A sum of squares for a compass model in a field on an infinite sawtooth chain

Each site has a spin ½ with Pauli matrices X, Y, Z, and a string is a product of these. H is the sum of h over all shifts of the site numbers by multiples of 2. Enclose the ground-state energy per cell, e₀, for
  (a) h = −4X₁X₂ − Y₁Y₃ − 4Z₂Z₃ − Z₁ − Z₂
  (b) h = −Z₁Z₂ − Y₁Y₃ − X₂X₃ − X₁ − X₂

Bounds are rounded outwards (lower ones down, upper ones up). Unless stated otherwise, percentages come from the rounded numbers as printed.

(a) Giving each term its own lowest eigenvalue, e₀ ≥ −11. The aim is to write the energy as a constant plus squares A†A, whose means cannot be negative. H is unchanged by shifts. Average the ground state over them, and write ≃ between operators that then have equal means. In A†A, two strings with real coefficients leave a cross term only if they commute, and a relative factor i reverses that. Take
  A₁ = 8 − 4X₃X₄ − Y₃Y₅ − 2Z₄Z₅ − 6Z₄ + 2iX₁Y₂ − 3iX₁Y₂Z₃
    A₁†A₁ = 134 − 64X₃X₄ − 16Y₃Y₅ − 32Z₄Z₅ − 96Z₄ + 24X₁Y₂Y₃X₄ + 12Y₃Z₄Y₅ − 6X₁Y₂X₃Y₅ + 24Z₅ − 12Z₃ ≃ 134 − 64X₁X₂ − 16Y₁Y₃ − 32Z₂Z₃ − 96Z₂ + 24X₁Y₂Y₃X₄ + 12Y₁Z₂Y₃ − 6X₁Y₂X₃Y₅ + 12Z₁
  A₂ = 10 − 8Z₂Z₃ − 4X₃X₄ − 3Z₃ − 2iY₁Z₂X₃ + 3iX₁Y₂Z₃
    A₂†A₂ = 202 − 160Z₂Z₃ − 80X₃X₄ − 60Z₃ + 48Z₂ − 32Y₁Y₃ − 48X₁X₂ − 24X₁Y₂Y₃X₄ − 12Y₁Z₂Y₃ ≃ 202 − 160Z₂Z₃ − 128X₁X₂ − 60Z₁ + 48Z₂ − 32Y₁Y₃ − 24X₁Y₂Y₃X₄ − 12Y₁Z₂Y₃
Let W = A₁†A₁ + A₂†A₂, and compare it with the energy term by term:
operator | coefficient in W | in 48h
X₁X₂ | −64 − 128 = −192 | −192
Y₁Y₃ | −16 − 32 = −48 | −48
Z₂Z₃ | −32 − 160 = −192 | −192
Z₁ | 12 − 60 = −48 | −48
Z₂ | −96 + 48 = −48 | −48
X₁Y₂Y₃X₄ | 24 − 24 = 0 | 0
Y₁Z₂Y₃ | 12 − 12 = 0 | 0
X₁Y₂X₃Y₅ | −6 | 0
1 | 134 + 202 = 336 | 0
So 48h ≃ W − 336 + 6X₁Y₂X₃Y₅. As ⟨W⟩ ≥ 0 and no string's mean exceeds 1 in size, e₀ ≥ (−336 − 6)/48 = −57/8 = −7.125.

For an upper bound, take these blocks side by side (unnormalized, with Z = 1 on ↑), repeated every four sites:
  5|↑↑⟩ + |↓↓⟩ on sites 1 and 2, with ⟨Y₁⟩ = 0, ⟨Z₁⟩ = ⟨Z₂⟩ = 12/13, ⟨X₁X₂⟩ = 5/13
  5|↑↑⟩ + |↓↓⟩ on sites 3 and 4, with ⟨Y₃⟩ = 0, ⟨Z₃⟩ = ⟨Z₄⟩ = 12/13, ⟨X₃X₄⟩ = 5/13
A term's mean is the product of its parts' means in the blocks. The terms of h and of its shift by 2 give e₀ ≤ [−4·(5/13) − 4·(12/13)·(12/13) − 12/13 − 12/13 − 4·(5/13) − 4·(12/13)·(12/13) − 12/13 − 12/13]/2 = −1148/169 ≤ −6.7928.

Hence −7.125 ≤ e₀ ≤ −6.7928, a gap of 4.9% of the trial energy's depth below the spectrum's mean (at 0). A ring of 12 sites gives −6.854 (uncertified). Of the unrounded lower bound's slack in that ring, in shares rounded to add up, the squares in turn hold 24%, 29%, and the leftover terms 47%.

(b) Term by term, e₀ ≥ −5. Average as before. Take
  A₁ = 3 − Z₁Z₂ − 3X₁ − Y₁Y₅
    A₁² = 20 − 6Z₁Z₂ − 18X₁ − 6Y₁Y₅
  A₂ = 9 − 3Y₁Y₃ − 5X₂X₃ − 3Z₃Z₄ − 2Y₃Y₅ − 3X₃
    A₂² = 137 − 54Y₁Y₃ − 90X₂X₃ − 54Z₃Z₄ − 36Y₃Y₅ − 54X₃ + 12Y₁Y₅ + 30X₂ ≃ 137 − 90Y₁Y₃ − 90X₂X₃ − 54Z₁Z₂ − 54X₁ + 12Y₁Y₅ + 30X₂
  A₃ = 4 − 4X₂ − iZ₁Y₂
    A₃†A₃ = 33 − 32X₂ − 8Z₁Z₂
Let W = 2A₁² + A₂² + 3A₃†A₃:
operator | in W | in 90h
Z₁Z₂ | 2·(−6) − 54 + 3·(−8) = −90 | −90
Y₁Y₃ | −90 | −90
X₂X₃ | −90 | −90
X₁ | 2·(−18) − 54 = −90 | −90
X₂ | 30 + 3·(−32) = −66 | −90
Y₁Y₅ | 2·(−6) + 12 = 0 | 0
1 | 2·20 + 137 + 3·33 = 276 | 0
So 90h ≃ W − 276 − 24X₂. Thus e₀ ≥ (−276 − 24)/90 = −10/3 ≥ −3.3334.

For an upper bound, start from the state with X₁ = X₂ = X₃ = X₄ = 1, repeated every four sites. With c = cos θ and s = sin θ, U = exp(iθG/2) has U†PU = cP + i·sPG if P anticommutes with G. Apply U, with all its repeats, in turn for
  G = Z₃Y₄, c₁ = 24/25, s₁ = 7/25
  G = Y₁Z₂, c₂ = 24/25, s₂ = 7/25
  G = Z₃Y₅, c₃ = 40/41, s₃ = −9/41
Only products of the fixed strings have nonzero means in the starting state, so ⟨Z₁Z₂⟩ = s₂c₃ = 56/205, ⟨Y₁Y₃⟩ = 0, ⟨X₂X₃⟩ = ⟨X₄X₅⟩ = c₁c₂c₃ = 4608/5125, ⟨X₁⟩ = c₂c₃ = 192/205, ⟨X₂⟩ = c₂ = 24/25, ⟨Z₃Z₄⟩ = s₁ = 7/25, ⟨Y₃Y₅⟩ = −c₁s₃ = 216/1025, ⟨X₃⟩ = c₁c₃ = 192/205, ⟨X₄⟩ = c₁ = 24/25. The terms of h and of its shift by 2 give e₀ ≤ [−56/205 − 4608/5125 − 192/205 − 24/25 − 7/25 − 216/1025 − 4608/5125 − 192/205 − 24/25]/2 ≤ −3.1776.

Hence −3.3334 ≤ e₀ ≤ −3.1776, a gap of 4.9% of the trial energy's depth below the spectrum's mean (at 0). A ring of 12 sites gives −3.246. The squares hold 41%, 48%, 2%, and the leftover terms 9%.